Exactly solvable pieces for the spin-2 Heisenberg model on the square-kagome lattice, J = (1, 1)

Spins 2 sit on the infinite square-kagome lattice (corner-sharing triangles around squares and octagons). Its 2D cell has six sites (A1, A2, B1 to B4), and B2(0,1) is B2 shifted by (0,1) cells. Each cell's twelve bonds form two symmetry classes:
class 1, J₁ = 1: A1–B1, A1–B2(0,1), A1–B3, A1–B4(0,1), A2–B1(−1,0), A2–B2(−1,0), A2–B3, A2–B4 (making a connected net)
class 2, J₂ = 1: B1–B2, B1–B3, B2–B4, B3–B4 (making squares)
H = Σ J Sᵢ·Sⱼ counts each bond once, with ħ = 1. Bound the ground-state energy per site, e.

Decimal bounds are rounded outwards (lower ones down, upper ones up). Gaps and percentages come from the printed numbers.

Let cₖ be the mean of ⟨S·S⟩ over class k. The classes have 4/3 and 2/3 bonds per site, so e = (4/3)c₁ + (2/3)c₂. An operator inequality on a small piece, averaged over its symmetry copies, constrains c₁ and c₂ in any state. Minimizing e under such constraints gives a lower bound. A piece's sites are numbered as listed, and a sum of spins shares its letter with its quantum number.

Single bonds allow −6 ≤ c₁, c₂ ≤ 4, so e ≥ −12, with the optimum c = (−6, −6).

Stars.
(a) On the four-arm star {A1, B1, B3, B2(0,1), B4(0,1)}, K = S₂+S₃+S₄+S₅ and T = S₁+K give S₁·K = (1/2)T(T+1) − (1/2)K(K+1) − 3, with minimum −18 at (K, T) = (8, 6) (next −16 at (7, 5), then −14 at (6, 4)). Its four bonds of class 1 give 4c₁ ≥ −18, which the last optimum's −24 violates.
(b) The four-arm star {B1, A1, B2, B3, A2(1,0)} has the levels of (a). Its bonds 1–2, 1–5 (class 1) and 1–3, 1–4 (class 2) give 2c₁ + 2c₂ ≥ −18, which the last optimum's −24 violates.
By (a) and (b), e = (1/6)(4c₁) + (1/3)(2c₁ + 2c₂) ≥ −3 − 6 = −9, now at c = (−9/2, −9/2).

Simplices.
(c) On the triangle {A1, B1, B3}, T = S₁+S₂+S₃ gives S₁·S₂ + S₁·S₃ + S₂·S₃ = (1/2)T(T+1) − 9, with minimum −9 at T = 0 (next −8 at 1, then −6 at 2). Its bonds 1–2, 1–3 (class 1) and 2–3 (class 2) give 2c₁ + c₂ ≥ −9, which the last optimum's −27/2 violates.
By (c), e = (2/3)(2c₁ + c₂) ≥ −6, now at c = (−2, −5).

Complete multipartite pieces gain nothing, as c = (−2, −5) still satisfies the one inequality kept for these pieces: 4c₂ ≥ −20, from equal weights on the square {B1, B4, B2, B3} (opposite corners first).

Pieces with weighted inner bonds.
(d) On the bow tie {A1, B1, B3, B2(0,1), B4(0,1)}, K = S₂+S₃, L = S₄+S₅, M = K+L and T = S₁+M give 3S₁·M + 2S₄·S₅ + 2S₂·S₃ = (3/2)T(T+1) − (3/2)M(M+1) + L(L+1) + K(K+1) − 33, with minimum −42 at (K, L, M, T) = (2, 2, 4, 2), (2, 3, 5, 3) and (3, 3, 6, 4) (next −40), up to swapping like groups of sites. Its bonds 1–2, 1–3, 1–4, 1–5 (class 1) and 2–3, 4–5 (class 2), counted with their weights, give 12c₁ + 4c₂ ≥ −42, which the last optimum's −44 violates.
(e) The bow tie {B1, A1, B3, B2, A2(1,0)} has the levels of (d). Its bonds 1–2, 1–5, 2–3, 4–5 (class 1) and 1–3, 1–4 (class 2), counted with their weights, give 10c₁ + 6c₂ ≥ −42, which the last optimum's −50 violates.
By (d) and (e), e = (1/24)(12c₁ + 4c₂) + (1/12)(10c₁ + 6c₂) ≥ −7/4 − 7/2 = −21/4, now at c = (−21/8, −21/8).

Trial states give upper bounds.
Point the spins in a plane, with A1 at 0°, A2 at 0°, B1 at 120°, B2 at 240°, B3 at 240°, B4 at 120° in every cell. Then c₁ = 4cos 120° and c₂ = 4cos 120°, so e ≤ −4.
Put B2 and B3 down and A1, A2, B1 and B4 up in every cell. Then 4 of 8 and 4 of 4 bonds are antiparallel, so c = (0, −4) and e ≤ −8/3 < −2.6666.
On each antiparallel bond, with i up and j down, now apply exp(−2iθ SˣᵢSʸⱼ), and write s = sin θ, u = cos θ. These gates commute, and a partner of spin S shortens a site's mean spin by u^(2S). Summing 2S over a site's partners gives m = 8 (A1, A2, B1, B4) and 16 (B2, B3). With g = uᵐ⁻¹, a gated bond's ⟨S·S⟩ is multiplied by gᵢgⱼ + s(gᵢ + gⱼ), and any other's by u^(2S) for each partner that its ends don't share:
  c₁ = 2u⁸ − 2u²² − 2su⁷ − 2su¹⁵
  c₂ = −4u²² − 4su⁷ − 4su¹⁵
At s = 0.1, c ≈ (−0.24805, −4.33848) and e ≤ −3.2230.
Or isolate the square {B1, B4, B2, B3}, repeated in every cell, and leave the other two spins unpolarized. Rotation-averaged ground states make all other bonds vanish. On {B1, B4, B2, B3}, K = S₁+S₂, L = S₃+S₄ and T = K+L give K·L = (1/2)T(T+1) − (1/2)L(L+1) − (1/2)K(K+1), with minimum −20 at (K, L, T) = (4, 4, 0). So e ≤ (−20)/6 = −10/3 < −3.3333.

Each row keeps the pieces above it, except in the last column. Gaps run from the exact fractions above to the −4 of the coplanar state, relative to its magnitude.
pieces added | inequalities kept for these pieces (the strongest for each left side) | e ≥ | gap | e ≥ from these and single bonds
single bonds | 4 | −12.0000 | 200% | −12.0000
stars | 5 | −9.0000 | 125% | −9.0000
simplices | 1 | −6.0000 | 50% | −6.0000
complete multipartite pieces | 1 | −6.0000 | 50% | −11.3334
pieces with weighted inner bonds | 31 | −5.2500 | 31% | −5.2500
The last column also rests on:
  for complete multipartite pieces, e = (4/3)c₁ + (1/6)(4c₂) ≥ −8 − 10/3 = −34/3
Of the inequalities kept in all rows together, 32 aren't printed above, as no bound in the table needs them.

So −5.2500 ≤ e ≤ −4.0000. The coplanar state, with c = (−2, −2), leaves slack 10 in (d) and 10 in (e). Multiplied by 1/24 and 1/12, that is 33% and 67% of the gap of 5/4. With e ≤ −4, single bonds and the lettered inequalities force −4.500 ≤ c₁ ≤ 0.000; c₂ ≤ 3.000.

Varying J₂ alone also uses:
  5c₁ + 6c₂ ≥ −36, from weights 3 (1–2, 1–3, 1–4) and 2 (3–4) on the tailed triangle {B1, B2, A1, B3}
  8c₁ + 2c₂ ≥ −28, from weights 2 (1–2, 1–3, 1–4, 1–5) and 1 (2–3, 4–5) on the bow tie {A1, B1, B3, B2(0,1), B4(0,1)}
The bound is then a broken line:
J₂ | optimal c | e ≥
0 to 1/2 | (−9/2, 4) | −6 + (8/3)J₂
1/2 to 2/3 | (−7/2, 0) | −14/3
2/3 to 6/5 | (−21/8, −21/8) | −7/2 − (7/4)J₂
6/5 to 2 | (−6/5, −5) | −8/5 − (10/3)J₂